Pairing of 20 active electrons in levels of a ring: quasi-spin bounds

Above two frozen levels, the model keeps seven levels (m=±2, m=±3, m=±4, m=±5, m=±6, m=±7, m=±8) at ε = 0, 5, 12, 21, 32, 45, 60 (in model units), with room for Ω = 2, 2, 2, 2, 2, 2, 2 time-reversed pairs. All 20 electrons are paired (seniority 0). With p_j pairs in level j, and S₊ = Σ S_j₊ creating a pair in any state,
H = 10 p₂ + 24 p₃ + 42 p₄ + 64 p₅ + 90 p₆ + 120 p₇ − G S₊S₋, G = 6.
Bound the lowest energy E in this sector.

Bounds are rounded outwards (lower ones down, upper ones up), and the terms that go into them to the safe side. Gaps come from the printed numbers, unless stated otherwise.

The levels are quasi-spins 1, 1, 1, 1, 1, 1, 1, with S_j₊S_j₋ = p_j(Ω_j − p_j + 1). The Fermi sea p = (2, 2, 2, 2, 2, 0, 0) gives E ≤ 280 − 6·(2·1 + 2·1 + 2·1 + 2·1 + 2·1) = 220. The total quasi-spin is ≤ 7, so its Casimir gives S₊S₋ ≤ 10·5 = 50 and E ≥ 280 − 6·50 = −20. The state φ that attains 50 fills each level to 5/7, and has energy (5/7)·700 − 300 ≤ 200.0.

Schur complement. The state φ draws 10 of 14 places without replacement, so its energy variance is (10·4/13)·[58072/14 − (700/14)²] ≤ 5070.77. Orthogonal to φ the quasi-spin is ≤ 6, so S₊S₋ ≤ 9·4 and H ≥ 280 − 6·36 = 64. The lower root of (200 − E)(64 − E) = 5070.77 gives E ≥ 33.5.

Cauchy–Schwarz. Here the hole ordering S₊S₋ = S₋S₊ + 6 does better. With weights w = 0.09, 0.1, 0.11, 0.13, 0.17, 0.2, 0.2 of sum 1, S₋S₊ ≤ Σ S_j₋S_j₊/w_j, so H ≥ Σ f_j(p_j) − 36 with convex f_j:
f₁ = −(6/0.09)(p + 1)(2 − p), increments 0, 133.3
f₂ = 10 p − (6/0.1)(p + 1)(2 − p), increments 10.0, 130.0
f₃ = 24 p − (6/0.11)(p + 1)(2 − p), increments 24.0, 133.1
f₄ = 42 p − (6/0.13)(p + 1)(2 − p), increments 42.0, 134.3
f₅ = 64 p − (6/0.17)(p + 1)(2 − p), increments 64.0, 134.6
f₆ = 90 p − (6/0.2)(p + 1)(2 − p), increments 90.0, 150.0
f₇ = 120 p − (6/0.2)(p + 1)(2 − p), increments 120.0, 180.0
The 10 smallest increments end at 133.3 (next: 134.3) and give p = (2, 2, 2, 1, 1, 1, 1), so E ≥ 0 + 20 + 48 − 50.31 − 6.59 + 30 + 60 − 36 ≥ 65.1.

Two-level pieces. Write H as a sum of six pieces, each with one step of the spectrum and a share of G, so that E is at least the sum of their minima. With q pairs above level k, a piece is tridiagonal in q, for two quasi-spins that Perron–Frobenius makes maximal.
k | piece | quasi-spins | q | lowest ≥
1 | 10 q − 0.06 S₊S₋ | 1, 6 | 8 to 10 | 77.45
2 | 14 q − 0.06 S₊S₋ | 2, 5 | 6 to 10 | 81.93
3 | 18 q − 0.96 S₊S₋ | 3, 4 | 4 to 8 | 40.27
4 | 22 q − 1.56 S₊S₋ | 4, 3 | 2 to 6 | −0.57
5 | 26 q − 1.8 S₊S₋ | 5, 2 | 0 to 4 | −35.63
6 | 30 q − 1.56 S₊S₋ | 6, 1 | 0 to 2 | −53.80
Piece 1 has diagonal (77.48, 87.72, 98.2) and off-diagonal −0.06·(√72, √60). Shifted by −77.45, its pivots are 0.0300, 1.63, 21 > 0.
Piece 2 has diagonal (81.96, 95.96, 110.2, 124.68, 139.4) and off-diagonal −0.06·(√112, 12, √108, √40). Shifted by −81.93, its pivots are 0.0300, 0.590, 27.4, 42.7, 57 > 0.
Piece 6 has diagonal (−46.8, −29.28, −5.52) and off-diagonal −1.56·(√60, √72). Shifted by 53.80, its pivots are 7.00, 3.66, 0.41 > 0.
Summing all six, E ≥ 109.6.

Barta. No off-diagonal element of H is positive, so E is at least the least local energy Hψ/ψ of any ψ > 0. With the amplitude Π x_j^p_j on each placement of the 10 pairs, Hψ/ψ = Σ 2ε_j p_j − G[10 + (Σ p_j/x_j)(Σ (Ω_j − p_j) x_j)]. For x = 1, 0.933, 0.844, 0.726, 0.585, 0.374, 0.265, the five lowest of the 161 fillings p and the highest are
(2, 2, 0, 0, 2, 2, 2): 568 − 6·(10 + 20.458·3.14) ≥ 122.5
(0, 2, 0, 2, 2, 2, 2): 652 − 6·(10 + 21.2121·3.688) ≥ 122.6
(2, 2, 2, 0, 0, 2, 2): 488 − 6·(10 + 19.409·2.622) ≥ 122.6
(1, 1, 0, 2, 2, 2, 2): 642 − 6·(10 + 21.1402·3.621) ≥ 122.7
(2, 2, 2, 2, 2, 0, 0): 280 − 6·(10 + 12.687·1.278) ≥ 122.7
(0, 2, 2, 2, 2, 0, 2): 520 − 6·(10 + 18.235·2.748) ≥ 159.3
So E ≥ 122.5.

The projected BCS state (S₁₊ + 0.92 S₂₊ + 0.81 S₃₊ + 0.67 S₄₊ + 0.5 S₅₊ + 0.34 S₆₊ + 0.22 S₇₊)¹⁰|0⟩/10! has a squared norm of about 0.0610, the t¹⁰ coefficient of (1 + t)² (1 + 0.8464 t)² (1 + 0.6561 t)² (1 + 0.4489 t)² (1 + 0.25 t)² (1 + 0.1156 t)² (1 + 0.0484 t)². It has ⟨p⟩ ≈ 1.83, 1.80, 1.75, 1.64, 1.42, 1.01, 0.558 and, from unrounded values, Σ 2ε_j⟨p_j⟩ ≤ 377.391 and ⟨S₊S₋⟩ ≥ 39.9398, so E ≤ 377.391 − 6·39.9398 ≤ 137.76. Barta's least and greatest local energies Hψ/ψ for a converged ψ > 0 (161 components, 30 ms) give 137.52 ≤ E ≤ 137.53, with ⟨p⟩ ≈ 1.83, 1.80, 1.74, 1.64, 1.42, 1.00, 0.563. That upper bound is a gain of 82.47 on the sea, of which this projected state misses 0.28%.

The column G = 6 gives the gap from each lower bound above to 137.53, as a share of that gain. The other two use their own gains, and retuned, unrounded bounds.
method | G = 1.5 | G = 6 | G = 24 | time
Casimir | 2852% | 191% | 27% | <1 ms
Schur | 2943% | 126% | 2.4% | <1 ms
Cauchy–Schwarz | 441% | 88% | 39% | 30 ms
two-level pieces | 287% | 34% | 1.3% | 0.1 s
Barta | 184% | 18% | 0.59% | 40 ms